Eleven spin-polarized fermions on Haldane's sphere at 2l = 29 with dipolar repulsion

N = 11 spin-polarized fermions share the 30 orbitals of one Landau level on a sphere, a finite shell with l = 29/2. That is one flux quantum below the value 2l = 3 N − 3 of Laughlin's ν = 1/3 state. With n_m the number of pairs of angular momentum 2l − m (m odd), and Haldane's pseudopotentials V_m as coefficients,
H = 2.4071 n₁ + 0.3172 n₃ + 0.1466 n₅ + 0.0914 n₇ + 0.0657 n₉ + 0.0513 n₁₁ + 0.0423 n₁₃ + 0.0364 n₁₅ + 0.0322 n₁₇ + 0.0293 n₁₉ + 0.0272 n₂₁ + 0.0257 n₂₃ + 0.0247 n₂₅ + 0.0241 n₂₇ + 0.0238 n₂₉.
These are the rounded values for 10/r³ in the n = 0 Landau level, with r the chord in magnetic lengths ℓ and radius √(29/2). There is no neutralizing background. Bound the ground-state energy E.

Bounds are rounded outwards (lower ones down, upper ones up), and the certificate's constant down. Gaps come from the printed numbers.

The 15 numbers n_m ≥ 0 sum to 55. Spread evenly over the pair states they give 22.12, the mean energy of all 5.5×10⁷ states. The occupations 100000111110000000001111000001 of the L_z orbitals give E ≤ 12.85. An unrestricted determinant (0.2 s) gives E ≤ 11.08. Gaps to the best upper bound are given as shares of the 11.04 gained below that mean.

Minimizing ⟨H⟩ over mean n_m, under conditions that every state obeys, bounds E from below. The rank-k density multipole has the square G_k = 11 + 2 Σ R_k(m) n_m ≥ 0, where the 6j symbol in R_k(m) = 30(−1)^m{29/2 29/2 29−m; 29/2 29/2 k} makes it a polynomial in x = (29 − m)(30 − m)/449.5 − 1: R₁ = x, R₂ = (2697 x² + 6 x − 899)/1792.
With G₁ alone, the minimum 3.45 has n₉ ≈ 44.11 and n₁₁ ≈ 10.89, where R₁ ≈ −0.066, −0.239 and G₁ = 0. Dually, with rounded multipliers, every V_m ≥ 0.0711 + 0.0830 R₁, and Σ R_k n_m ≥ −5.5, so E ≥ 55·0.0711 − 5.5·0.0830 ≥ 3.45.
With G₁ and G₂ alone, the minimum 4.73 has n₅ ≈ 10.64, n₇ ≈ 31.36 and n₂₉ ≈ 13.00, where R₂ ≈ −0.332, −0.477, 1.000 and G₁ = G₂ = 0. Dually, again with rounded multipliers, every V_m ≥ 0.1155 + 0.1933 R₁ + 0.1015 R₂, so E ≥ 55·0.1155 − 5.5·0.2948 ≥ 4.73.
With G₁, …, G₃ alone, the minimum 5.73 has n₃ ≈ 3.02, n₅ ≈ 27.15, n₁₇ ≈ 24.07 and n₁₉ ≈ 0.755, where R₃ ≈ −0.400, −0.415, 0.288, 0.060 and G₁ = G₂ = G₃ = 0.
With G₁, …, G₄ alone, the minimum 6.05 has n₃ ≈ 6.19, n₅ ≈ 21.35, n₁₃ ≈ 3.14, n₁₅ ≈ 20.20 and n₂₉ ≈ 4.12, where R₄ ≈ −0.391, −0.006, −0.096, −0.335, 1.000 and G₁ = G₂ = G₃ = G₄ = 0.
Each row gives the bound, and the multipole that its minimum violates most, both from unrounded n_m.
conditions | E ≥ | gap | worst multipole | time
G_k, k ≤ 1 | 3.45 | 69% | G₂ = −42 | <1 ms
G_k, k ≤ 2 | 4.73 | 58% | G₃ = −36 | <1 ms
G_k, k ≤ 3 | 5.73 | 48% | G₁₅ = −15 | 1 ms
G_k, k ≤ 4 | 6.05 | 46% | G₁₇ = −12 | 2 ms
G_k, k ≤ 5 | 6.05 | 46% | G₁₇ = −12 | 2 ms
G_k, k ≤ 6 | 6.05 | 46% | G₁₇ = −12 | 2 ms
G_k, k ≤ 8 | 6.07 | 45% | G₂₅ = −6.9 | 4 ms
G_k, k ≤ 10 | 6.07 | 45% | G₂₅ = −6.9 | 5 ms
G_k, k ≤ 12 | 6.07 | 45% | G₂₅ = −6.9 | 5 ms
G_k, k ≤ 16 | 6.08 | 45% | G₁₇ = −2.4 | 9 ms
G_k, k ≤ 20 | 6.08 | 45% | G₂₅ = −1.8 | 20 ms
G_k, k ≤ 28 | 6.09 | 45% | all ≥ 0 | 30 ms

A rounded certificate for the full linear program subtracts
0.183 G₁ + 0.151 G₂ + 0.08 G₃ + 0.022 G₄ + 0.001 G₇ + 0.006 G₁₄ + 0.008 G₁₅ + 0.008 G₁₆ + 0.003 G₁₇ + 0.003 G₂₅
from H, leaving the constant −5.1150 and pair energies ≥ 0.2032. So E ≥ 55·0.2032 − 5.1150 ≥ 6.06. The best trial state's excess of 5.02 over that sits, by unrounded values, in n₁ (78%), G₂ (6%) and G₃ (6%), with the other 10% in smaller terms. The unrounded certificate, which isn't printed, proves the stronger 6.09.

For cubic O, O†O + OO† has no three-body part, so it constrains the n_m too. Its positivity for O = a†a†a† (T1: 39 blocks up to 5×5, 80 ms) gives 6.12 (gap 45%). Adding O = a†a†a (T2: 43 blocks up to 15×15, 0.2 s) gives 6.49 (gap 42%). In all, 6.49 ≤ E ≤ 11.08, with the lower bound from the run with T2, whose own certificate isn't printed.

The mean n_m for m ≤ 19 at each optimum, and the structure factor from all the unrounded n_m (uncertified):
m | x | spread evenly | linear program | + T1, T2 | best trial
1 | 0.81 | 7.21 | 0 | 0.00 | 2.23
3 | 0.56 | 6.70 | 6.68 | 11.01 | 8.60
5 | 0.33 | 6.20 | 19.92 | 9.42 | 8.94
7 | 0.13 | 5.69 | 0.69 | 4.87 | 5.16
9 | −0.07 | 5.18 | 0 | 3.30 | 3.62
11 | −0.24 | 4.68 | 1.65 | 4.24 | 4.37
13 | −0.39 | 4.17 | 5.31 | 5.25 | 5.42
15 | −0.53 | 3.67 | 12.49 | 4.94 | 5.15
17 | −0.65 | 3.16 | 2.61 | 3.84 | 3.69
19 | −0.76 | 2.66 | 1.12 | 2.61 | 2.25
G_k/11 for k = 1, …, 12, linear program: 0, 0, 0, 0, 1.43, 3.44, 0, 0.45, 0.60, 1.32, 1.05, 1.95.
+ T1, T2: 0.00, 0.03, 0.11, 0.31, 1.21, 1.91, 1.26, 1.06, 0.94, 0.81, 0.66, 0.54.
Best trial: 0.07, 0.19, 0.35, 0.53, 0.96, 1.69, 0.88, 0.87, 0.87, 0.81, 0.73, 0.66.

Adding ⟨H⟩ ≤ 11.09 (just above the upper bound) and extremizing each quantity proves that every ground state has ⟨n₁⟩ ≤ 2.55, 3.86 ≤ ⟨n₃⟩ ≤ 15.36, 3.19 ≤ ⟨G₆⟩ ≤ 32.49 and G₁ ≤ 8.91. As L(L + 1) = 224.75 G₁, its angular momentum is L ≤ 87/2, out of a possible 209/2.